Choosing moments to bound the energy of a seven-site cluster with 11 bonds in the attractive Hubbard model

The seven sites have one orbital each, and the 11 bonds are 1–2–3–4–5–6, 1–4, 2–5, 2–6, 3–6, 4–6 and 4–7. The Hamiltonian is H = −t Σ hᵢⱼ + U Σ nᵢ↑nᵢ↓, where hᵢⱼ = Σσ (c†ᵢσ cⱼσ + h.c.) hops along a bond. Here t = 1 and U = −6, so energies are in units of t.

E₀ is the lowest energy of this finite lattice model with four electrons. Which of 11 families of constraints raise a lower bound on it most cheaply?

Bounds are rounded outwards (lower ones down, upper ones up), and in the table of candidates, shares between 1.5% and 2% are rounded down. Unless stated otherwise, gaps and percentages come from the printed numbers.

The one-electron levels are −3.520, −0.745, −0.331, 0, 0.659, 1.352 and 2.586, so four free electrons close a shell below a gap of 0.414, at a total of −8.53. With the interaction, the best determinant found gives E₀ ≤ −15.04397, and a Lanczos vector of spin 0 over 441 determinants gives E₀ ≤ −15.66247. Their difference, 0.61850, serves as the correlation energy.

A ground state makes the matrix ⟨A†B⟩ positive semidefinite for A, B in any list of operators, and has ⟨A†(Σnᵢ − 4)⟩ = 0, so the least ⟨H⟩ under these conditions is a lower bound. The first list has 1, cᵢσ, nᵢ, nᵢ↑nᵢ↓, cᵢ↑cᵢ↓, the spins Sᵢ and their adjoints. Averaging over spin rotations and the symmetry (3↔5) leaves 123 unknown moments, and the bound is −20.52988, which up to rounding is the free value plus U for two pairs. No state has the optimal moments found. They make site 4 empty, single and double with probabilities p₀ = 0.520, p₁ = 0.000 and p₂ = 0.480, for which Cauchy–Schwarz limits √(⟨h₁₄⟩² + ⟨h₃₄⟩² + ⟨h₄₅⟩² + ⟨h₄₆⟩² + ⟨h₄₇⟩²) to √(8p₁)(√p₀ + √p₂) = 0.00, yet they have √(0.753² + 0.461² + 0.461² + 0.472² + 1.666²) = 2.00.

At site 3 the equations of motion are
  [c₃↑, H] = −c₂↑ − c₄↑ − c₆↑ − 6n₃↓c₃↑,
  [n₃↓c₃↑, H] = −6n₃↓c₃↑ − (n₃↓c₂↑ − S⁻₃c₂↓ + c†₂↓c₃↑c₃↓) − (n₃↓c₄↑ − S⁻₃c₄↓ + c†₄↓c₃↑c₃↓) − (n₃↓c₆↑ − S⁻₃c₆↓ + c†₆↓c₃↑c₃↓).
They suggest some of these 11 candidates, each taken together with adjoints, spin-rotated images and i ↔ j:
- Hubbard operators: nᵢ↓cᵢ↑ on the 7 sites
- spin-flip hops: c†ᵢ↑cⱼ↓ on the 11 bonds
- singlet pairs: cᵢ↑cⱼ↓ − cᵢ↓cⱼ↑ on the 11 bonds
- charge-dressed electrons: nᵢcⱼ↑ on the 11 bonds
- pair-dressed holes: c†ⱼ↓cᵢ↑cᵢ↓ on the 11 bonds
- spin-3/2 operators: S⁺ᵢcⱼ↓ on the 11 bonds
- spin twists: Sᵢ×Sⱼ on the 11 bonds
- distant charge dressings: nᵢcₖ↑ on the 9 pairs i, k two bonds apart
- distant pair dressings: c†ₖ↓cᵢ↑cᵢ↓ on the 9 pairs i, k two bonds apart
- two-site density matrices: ρ ⪰ 0 on the 11 bonds
- three-site density matrices: ρ ⪰ 0 on the 21 connected triples

Each round tries every candidate left. The table gives the share of the remaining gap that it closes, and in brackets the moments that it adds. Of those that close at least 2% and a third of the round's largest share, the best per added moment is kept. A row ends when its family is kept. We stop after six rounds. Figures for sets whose bounds aren't printed use unrounded values.

candidate | round 1 | round 2 | round 3 | round 4 | round 5 | round 6
Hubbard operators | 86% (47) | 74% (23)
spin-flip hops | 58% (119) | 30% (103) | 0% (103) | 0.3% (103) | 1.5% (103) | 0% (97)
singlet pairs | 0% (85) | 7% (69) | 0% (69) | 0% (69) | 1% (40) | 0% (40)
charge-dressed electrons | 0% (201) | 8% (177) | 31% (235) | 33% (260) | 57% (395)
pair-dressed holes | 0% (187) | 17% (171) | 18% (241) | 22% (404) | 26% (504) | 65% (369)
spin-3/2 operators | 0% (191) | 13% (175) | <0.1% (175) | 0% (175) | <0.1% (175) | 1% (156)
spin twists | 0% (34) | 16% (34) | 0% (34) | 0% (34) | 0% (34) | 0% (34)
distant charge dressings | 0% (143) | 3% (143) | 25% (162)
distant pair dressings | 0% (136) | 10% (136) | 22% (180) | 36% (235)
two-site density matrices | 51% (24)
three-site density matrices | 76% (986) | 51% (962) | 45% (942) | 37% (896) | 28% (850) | 35% (680)

round | added | moments | largest block | seconds for the kept set | E₀ ≥ | gap/correlation energy
1 | two-site density matrices | 147 | 12 | 0.1 | −18.03798 | 384%
2 | Hubbard operators | 170 | 12 | 0.1 | −16.29193 | 102%
3 | distant charge dressings | 332 | 25 | 0.2 | −16.13553 | 76%
4 | distant pair dressings | 567 | 38 | 0.2 | −15.96395 | 49%
5 | charge-dressed electrons | 962 | 50 | 0.8 | −15.79273 | 21%
6 | pair-dressed holes | 1331 | 66 | 2.2 | −15.70838 | 7.4%

The pair-dressed holes work together with the two-site density matrices: they raise the bound by under 0.001 in round 1, but by 0.393 in round 2. Once the Hubbard operators are in, the gain from three-site density matrices falls from 1.210 to 0.284. Leaving one family out of the final set multiplies its gap by 1.00 (two-site density matrices), 11 (Hubbard operators), 1.39 (distant charge dressings), 1.50 (distant pair dressings), 4.9 (charge-dressed electrons) and 2.8 (pair-dressed holes).

Here are some uncertified moments of the optima found, beside the symmetry-averaged trial state's.

moment | round 1 | round 2 | round 6 | trial state
⟨n₁⟩ | 0.349 | 0.491 | 0.333 | 0.299
⟨n₂⟩ | 0.851 | 0.720 | 0.909 | 0.946
⟨n₃⟩ | 0.430 | 0.472 | 0.328 | 0.320
⟨n₄⟩ | 0.898 | 0.872 | 1.037 | 1.079
⟨n₆⟩ | 0.569 | 0.579 | 0.525 | 0.518
⟨n₁↑n₁↓⟩ | 0.150 | 0.213 | 0.136 | 0.121
⟨n₂↑n₂↓⟩ | 0.388 | 0.284 | 0.372 | 0.390
⟨n₃↑n₃↓⟩ | 0.175 | 0.178 | 0.104 | 0.101
⟨n₄↑n₄↓⟩ | 0.404 | 0.348 | 0.427 | 0.449
⟨n₆↑n₆↓⟩ | 0.229 | 0.201 | 0.175 | 0.172
⟨h₁₂⟩ | 0.638 | 0.518 | 0.419 | 0.400
⟨h₁₄⟩ | 0.645 | 0.562 | 0.457 | 0.453
⟨h₂₃⟩ | 0.690 | 0.600 | 0.591 | 0.595
⟨h₂₆⟩ | 0.694 | 0.731 | 0.773 | 0.782
⟨h₃₄⟩ | 0.722 | 0.592 | 0.501 | 0.492

The mean occupations per one-electron orbital, each rounded on its own, are:

level | round 1 | round 2 | round 6 | trial state
−3.520 | 1.970 | 1.851 | 1.749 | 1.746
−0.745 | 1.200 | 0.814 | 1.103 | 1.112
−0.331 | 0.384 | 0.528 | 0.373 | 0.336
0.000 | 0.299 | 0.364 | 0.165 | 0.158
0.659 | 0.051 | 0.280 | 0.373 | 0.399
1.352 | 0.083 | 0.111 | 0.104 | 0.107
2.586 | 0.014 | 0.051 | 0.132 | 0.142

With the multipliers checked in interval arithmetic, the families kept give −15.70838 ≤ E₀ ≤ −15.66247. For other values of U, here is the bracket with the first list and Hubbard operators, and the share of it that one more family closes.

U | −8 | −2 | 1 | 2 | 4 | 8 | 16
E₀ ≤ | −18.930 | −10.337 | −7.912 | −7.536 | −7.100 | −6.627 | −6.227
E₀ ≥ | −19.590 | −10.594 | −8.076 | −7.905 | −7.692 | −7.402 | −7.103
spin-flip hops | 0% | 0.1% | 0% | 0% | 0% | 0% | 0%
singlet pairs | 0% | 0% | 0% | 0% | 0% | 0% | <0.1%
charge-dressed electrons | 34% | 42% | 50% | 44% | 45% | 46% | 48%
pair-dressed holes | 16% | 26% | 28% | 25% | 27% | 25% | 19%
spin-3/2 operators | 0% | 0% | 0% | 0% | 0% | 0% | 0%
spin twists | 0% | 0% | 0% | 0% | 0% | 0% | 0%
distant charge dressings | 20% | 36% | 32% | 29% | 28% | 25% | 19%
distant pair dressings | 18% | 30% | 30% | 28% | 25% | 20% | 12%
two-site density matrices | 6% | 12% | 34% | 32% | 32% | 30% | 30%
three-site density matrices | 52% | 39% | 60% | 59% | 61% | 62% | 62%